Ising model on the honeycomb bilayer, with J₁, J₁′, W and h

The infinite honeycomb bilayer consists of the integer points (x, y, z) with z = 0 or 1 and x − y not divisible by 3, with metric R² = x² + xy + y² + z². Each site has a spin σ = ±1, and H = Σ J σᵢσⱼ + Σ W σᵢσⱼσₖ − Σ h σᵢ, counting each pair once, with couplings labelled by symmetry class. W acts on every image of the right triangle (1,0,0), (0,1,0), (1,0,1) (3 per site).

class | R² | example | pairs per site
1 | 1 | (1,0,0) to (0,1,0), Δz = 0 | 3/2
1′ | 1 | (1,0,0) to (1,0,1), Δz = ±1 | 1/2

Bound the ground-state energy per site, E₀, for (J₁, J₁′, W, h) = (3, 1, 1, 3), (3, −2, −1, 1) and (−3, 1, 1, 1).

With spatial averages M = ⟨σ⟩, C = ⟨σᵢσⱼ⟩ and T = ⟨σᵢσⱼσₖ⟩, the energy per site is E = (3/2)J₁C₁ + (1/2)J₁′C₁′ + 3WT − hM. An inequality that holds in every state of a small cluster can be averaged over all the cluster's symmetry images. That makes it a linear constraint on these moments in any configuration, periodic or not. Below, a, b, c, … are the values on a cluster's sites, in order, and brackets give the classes of their pairs. Each step adds a constraint that the last optimum violates, and minimizes E again. The steps were picked from a wider search, with the final certificate known.

For (3, 1, 1, 3), E = −3M + (9/2)C₁ + (1/2)C₁′ + 3T. Term by term, E ≥ −11 at the moments (M, C₁, C₁′, T) = (1, −1, −1, −1).
On the pair a (1,0,0), b (0,1,0) [in class 1], L₁ = ⟨(1−a)(1−b)⟩ = 1 − 2M + C₁ ≥ 0. It was −2 at the last optimum; now linear programming gives E ≥ −8 at (0, −1, −1, −1).
On the right triangle a (1,0,0), b (0,1,0), c (1,0,1) [ab in class 1; abc in T], ⟨(1−a)(1−b)(1+c) + (1+a)(1+b)(1+c)⟩ = 2 + 2M + 2C₁ + 2T, so L₂ = 1 + M + C₁ + T ≥ 0. It was −1; now E ≥ −6 at (1/3, −1/3, −1, −1).
On (1,0,0), (1,0,1) [in class 1′], L₃ = ⟨(1−a)(1−b)⟩ = 1 − 2M + C₁′ ≥ 0. It was −2/3; now E ≥ −17/3 at (1/3, −1/3, −1/3, −1).
On the square a (1,0,0), b (0,1,0), c (1,0,1), d (0,1,1), add these lines, whose means follow the arrows:
  ac + bd → 2C₁′
  abc + abd + acd + bcd → 4T
Over 2⁴ states the least sum is −2, so L₄ = 1 + C₁′ + 2T ≥ 0. It was −4/3; now E ≥ −5 at (1/3, −1/3, 1, −1).
The certificate is E + 5 = (5/2)L₁ + 2L₂ + (1/2)L₄, in which no term is negative. From above, a search of periodic cells suggests σ = −1 only where x − y + z ≡ 0, 1 mod 3 (4-site cell). Per cell 6 of 6 and 2 of 2 pairs are antiparallel, and the moments are (0, −1, −1, 0), so E₀ = −5.
Relative to the ordering energy (a uniformly random configuration’s energy minus this one’s), 5, the gap went 120%, 60%, 20%, 13%, 0, and dropping one constraint reopens it to 100% (L₁), 40% (L₂) or 13% (L₄).

For (3, −2, −1, 1), E = −M + (9/2)C₁ − C₁′ − 3T. With L₁ to L₄, E ≥ −17/2 at (0, −1, 1, 1).
On the sites of L₂, ⟨(1−a)(1−b)(1−c) + (1+a)(1+b)(1−c)⟩ = 2 − 2M + 2C₁ − 2T, so L₅ = 1 − M + C₁ − T ≥ 0. It was −1; now E ≥ −15/2 at (−1, −1, 1, 1).
On the sites of L₁, L₆ = ⟨(1+a)(1+b)⟩ = 1 + 2M + C₁ ≥ 0. It was −2; now E ≥ −11/2 at (0, −1, 1, 0).
The certificate is E + 11/2 = 3L₅ + L₆ + (1/2)(1 + C₁) + (1 − C₁′). Take σ = −1 only where x − y ≡ 1 mod 3 (4-site cell). Per cell 6 of 6 and 0 of 2 pairs are antiparallel, which matches the optimum, so E₀ = −11/2.
Relative to the ordering energy, 11/2, the gap went 55%, 36%, 0, and dropping one constraint reopens it to 55% (L₅) or 36% (L₆). For general couplings the multipliers are −3W on L₅, (−3W − h)/2 on L₆, (3J₁ + 9W + h)/2 on (1 + C₁) and −J₁′/2 on (1 − C₁′). Varying W alone, the proof holds for −10/9 ≤ W ≤ −1/3.

For (−3, 1, 1, 1), E = −M − (9/2)C₁ + (1/2)C₁′ + 3T. With L₁ to L₆, E ≥ −8 at (1, 1, 1, −1).
On the sites of L₂, ⟨(1−a)(1+b)(1−c) + (1+a)(1−b)(1−c)⟩ = 2 − 2M − 2C₁ + 2T, so L₇ = 1 − M − C₁ + T ≥ 0. It was −2; now E ≥ −6 at (−1, 1, 1, −1).
The certificate is E + 6 = (1/2)L₄ + L₇ + (7/2)(1 − C₁) + (1 + T). Take σ = −1 everywhere. Per cell 0 of 6 and 0 of 2 pairs are antiparallel, which matches the optimum, so E₀ = −6.
Relative to the ordering energy, 6, the gap went 33%, 0, and dropping one constraint reopens it to 17% (L₄) or 33% (L₇). For general couplings the multipliers are J₁′/2 on L₄, h on L₇, (−3J₁ − 2h)/2 on (1 − C₁) and 3W − J₁′ − h on (1 + T). Varying W alone, the proof holds for W ≥ 2/3.

The searches whose results were kept took 0.6 s.